Delsarte–Yudin bounds for 25 particles on the sphere S¹⁶ with the Coulomb repulsion 1/r

N = 25 classical particles lie on the unit sphere in ℝ¹⁷, and r is the chord between two. The energy E sums 1/r over all 300 pairs, and E₀ is its minimum.

Bounds are rounded outwards (lower ones down, upper ones up). Gaps come from the printed bounds.

With t = x·y = 1 − r²/2, a pair has f(t) = 1/(2 − 2t)^(1/2). The zonal polynomials of S¹⁶ are P₁ = t, P₂ = (17t² − 1)/16, P₃ = (19t³ − 3t)/16, P₄ = (133t⁴ − 38t² + 1)/96, … By the addition theorem, each structure factor S_k = 1 + (2/25) Σ_pairs P_k(t) is a sum of squares. For h = Σ c_k P_k,
E = 312.5 c₀ − 12.5 h(1) + Σ_pairs (f − h) + 12.5 Σ_(k≥1) c_k S_k,
so E₀ ≥ 312.5 c₀ − 12.5 h(1) if h ≤ f and c₁, c₂, … ≥ 0.

Where should h touch f? The uniform moments are ⟨t^j⟩ = 0, 1/17, 0, … If S₁ to S_m vanished, a particle's 24 partners would have Σ t^j = 25⟨t^j⟩ − 1 = −1, 8/17, −1, … up to j = m. Rule m, the Gauss or Radau quadrature for these sums, puts w partners at each root t of a polynomial. As f's derivatives are nonnegative, its Hermite interpolant there is an h ≤ f. Each has c_k ≥ 0, and proves E₀ ≥ 12.5 Σ w f. The last column is the rule's own 1 + Σ w P_(m+1)(t), which no real configuration can make negative. All entries are calculated from the unrounded t and w.
m | polynomial | t (w) | f(t) | lower bound | S_(m+1)
1 | 24t + 1 | −1/24 (24) | 0.6928 | 207.846 | −0.46
2 | (t + 1)(391t + 9) | −1 (0.46), −0.023 (23.54) | 0.5000, 0.6991 | 208.591 | 0.64
At m = 3, 119t² + 272t + 9 has a root outside (−1, 1). Rule 2 has S₄ = 1.7, S₅ = 0.51, S₆ = 1.4, S₇ = 0.55, S₈ = 1.5, and nothing negative up to k = 14, so by duality those degrees add nothing.

For an explicit h of degree 2, round the nodes to −1, 0, 0 (doubled where h is tangent). Calculated unrounded and shown to 5 decimals, f's divided differences are
order 0: 0.5, 0.70711, 0.70711
order 1: 0.20711, 0.35355
order 2: 0.14645
h = 0.5 + 0.20711(t + 1) + 0.14645(t + 1)t
= 0.70711 + 0.35355t + 0.14645t²
= 0.71572 + 0.35355 P₁ + 0.13783 P₂.
Here f − h = (t + 1)t² f⁽³⁾(ξ)/6 ≥ 0, h(1) = 1.2071 and E₀ ≥ 208.57.

The best of 1000 numerical descents has, numerically, 2 kinds of site (21 + 4). Its pairs lie at t = −1/2 (×21), −1/3 (×6), 0 (×273), where f = 0.5774, 0.6124, 0.7071. Its verified energy gives 208.591 ≤ E₀ ≤ 208.839. Random positions average 217.499, so the correlation energy (the amount that the upper bound saves) is 8.660. Relative to the correlation energy, the gap is 11% at degree 1 and 2.9% at 2.

Of the remaining gap of 0.248, Σ (f − h) supplies 98.0% (all shares are uncertified, and from unrounded values). Here the trial's pairs are assigned to the relaxed optimum's nearest shell in t:
r | partners, relaxed | partners, trial | share of gap
1.430 | 23.5 | 24 | 98.0%
2.000 | 0.46 | 0 | 0%
The S_k supply 2.0%. Forbidding P_k at degree 2 adds the last column to the relative gap. A 0 means zero within the solvers' tolerance.
k | c_k | relaxed S_k | trial S_k | share of gap | loss
1 | 0.348 | 0 | 0 | 0% | 677%
2 | 0.133 | 0 | 0.0029 | 2.0% | 8.6%

No slack term can exceed the gap, so a ground state has every r ≥ 0.79 (by interval bounds on the last f − h; the trial's least is 1.414) and S₁ ≤ 0.248/(12.5c₁) ≤ 0.058, or |Σx| ≤ 1.3.